Stark shift of fluoromethanethiol at 50 kV/cm

Treat fluoromethanethiol (SMILES FCS), with the dihedral F–C–S–H near 75°, as a rigid rotor with principal axes a, b and c, ignoring nuclear spin and any torsion or inversion (whose tunnelling can average away a component of a real dipole). Its calculated dipole (B3LYP/def2-SVPD) is 0.32 D along the a axis, 1.26 D along the b axis and 0.84 D along the c axis. With no angular momentum about the field, a state is a function of the field's direction n = (x, y, z) in the frame (a, b, c). In GHz, with its rounded rotational constants, a coupling of 0.5034 per D·kV/cm and L = −i n×∇ on the unit sphere,

H = 37.4 L_x² + 5.35 L_y² + 4.98 L_z² − 8.1x − 31.7y − 21.1z.

Bound its lowest eigenvalue E, and how well 50 kV/cm orients the dipole. All claims are about this model, not about experiment.

Bounds, including derived ones and any figure marked "at least", are rounded outwards (lower ones down, upper ones up), and the field term's minimum is rounded down. Gaps and percentages come from the printed bounds.

The field term alone gives E ≥ −38.9322. To use the kinetic energy, take Barta's bound E ≥ min Hψ/ψ with ψ = exp(k·n). The linear part of this local energy is (10.33k_x − 8.1)x + (42.38k_y − 31.7)y + (42.75k_z − 21.1)z, and the rest is −37.4(n×k)_x² − 5.35(n×k)_y² − 4.98(n×k)_z². Cancelling the linear part, with k ≈ (0.784, 0.748, 0.494), proves E ≥ −33.3. The better choice k = (0.3, 0.467, 0.31) has

Hψ/ψ ≈ −5.001x − 11.909y − 7.848z − 1.6x² + 1.395xy + 0.995xz − 4.042y² + 10.829yz − 8.638z².

Add 12.25(x² + y² + z² − 1), which is zero, and complete the squares:

10.65(x + 0.06551y + 0.04672z − 0.2348)² + 8.162(y + 0.6594z − 0.7094)² + 0.04009(z + 0.2785)² − 16.948.

Done in exact fractions, this gives E ≥ −16.95.

From above, k = (0.46, 0.64, 0.42) has |⟨n⟩| = coth 2|k| − 1/(2|k|) = 0.497947, with |k| = 0.893085, and energy (0.497947/0.893085)(5.165·0.46² + 21.19·0.64² + 21.375·0.42² − 8.1·0.46 − 31.7·0.64 − 21.1·0.42). Hence E ≤ −10.77.

For a convergent ladder, keep the spherical harmonics up to J, and within the rest replace the field term by its minimum, about −38.9322. That lowers H and leaves only shell J + 1 coupled; higher shells lie above 4.98(J + 2)(J + 3) − 38.9322. At J = 0 the coupled levels solve E = −8.1²/[3(−28.60 − E)] − 31.7²/[3(3.45 − E)] − 21.1²/[3(3.82 − E)], and the bound is the least of all these.

J | lower | Ritz (upper) | gap/|E| | time
0 | −31 | 0 | 280% | 6 ms
1 | −13.6 | −10.2 | 31% | 5 ms
2 | −11.109 | −11.042 | 0.60% | 6 ms
3 | −11.0794 | −11.0781 | 0.012% | 6 ms
4 | −11.079025 | −11.079014 | 9.9×10⁻⁵% | 8 ms
5 | −11.079023 | −11.079022 | 9.0×10⁻⁶% | 10 ms

So the exponentials miss E by 53% from below and 2.8% from above, and the ladder passes them at J = 1 and J = 2. Second-order perturbation theory, −(8.1²/10.33 + 31.7²/42.38 + 21.1²/42.75)/3 = −13.49, is too low by at least 2.4. Harmonic libration about the field, with quanta 19.91 and 52.95, gives half their sum less 38.9322, or −2.5, too high by at least 8.5. Taken alone, the dipole along a gives [−1.8745, −1.8744], the dipole along b gives [−7.2045, −7.2044] and the dipole along c gives [−3.3238, −3.3237]; their sum is too low by at least 1.3.

E is concave in the field, and its slope against the relative field is −√(8.1² + 31.7² + 21.1²)⟨cos⟩, for the angle between dipole and field. At 49.5 and 50.5 kV/cm it is at least −10.889 and −11.2702, against at most −11.079 midway. So (−10.889 + 11.079)/0.01 ≤ √(8.1² + 31.7² + 21.1²)⟨cos⟩ ≤ (−11.079 + 11.2702)/0.01, and for fluoromethanethiol ⟨cos⟩ lies in [0.4880, 0.4912]. The last Ritz state has ⟨n⟩ = (0.253, 0.373, 0.246), uncertified, for a dipole along (0.208, 0.814, 0.542). The next eigenvalue of this H, 10.33 above E without a field, lies in [5.072408, 5.072410] by the last row's matrices, which is 16.1514 to 16.1515 above it.

Gaps and ratios use the printed bounds unless stated. Intermediate decimals and uncertified values are each rounded from full precision. The comparisons with E use the table's best bounds, which are tighter than the worked exponentials'.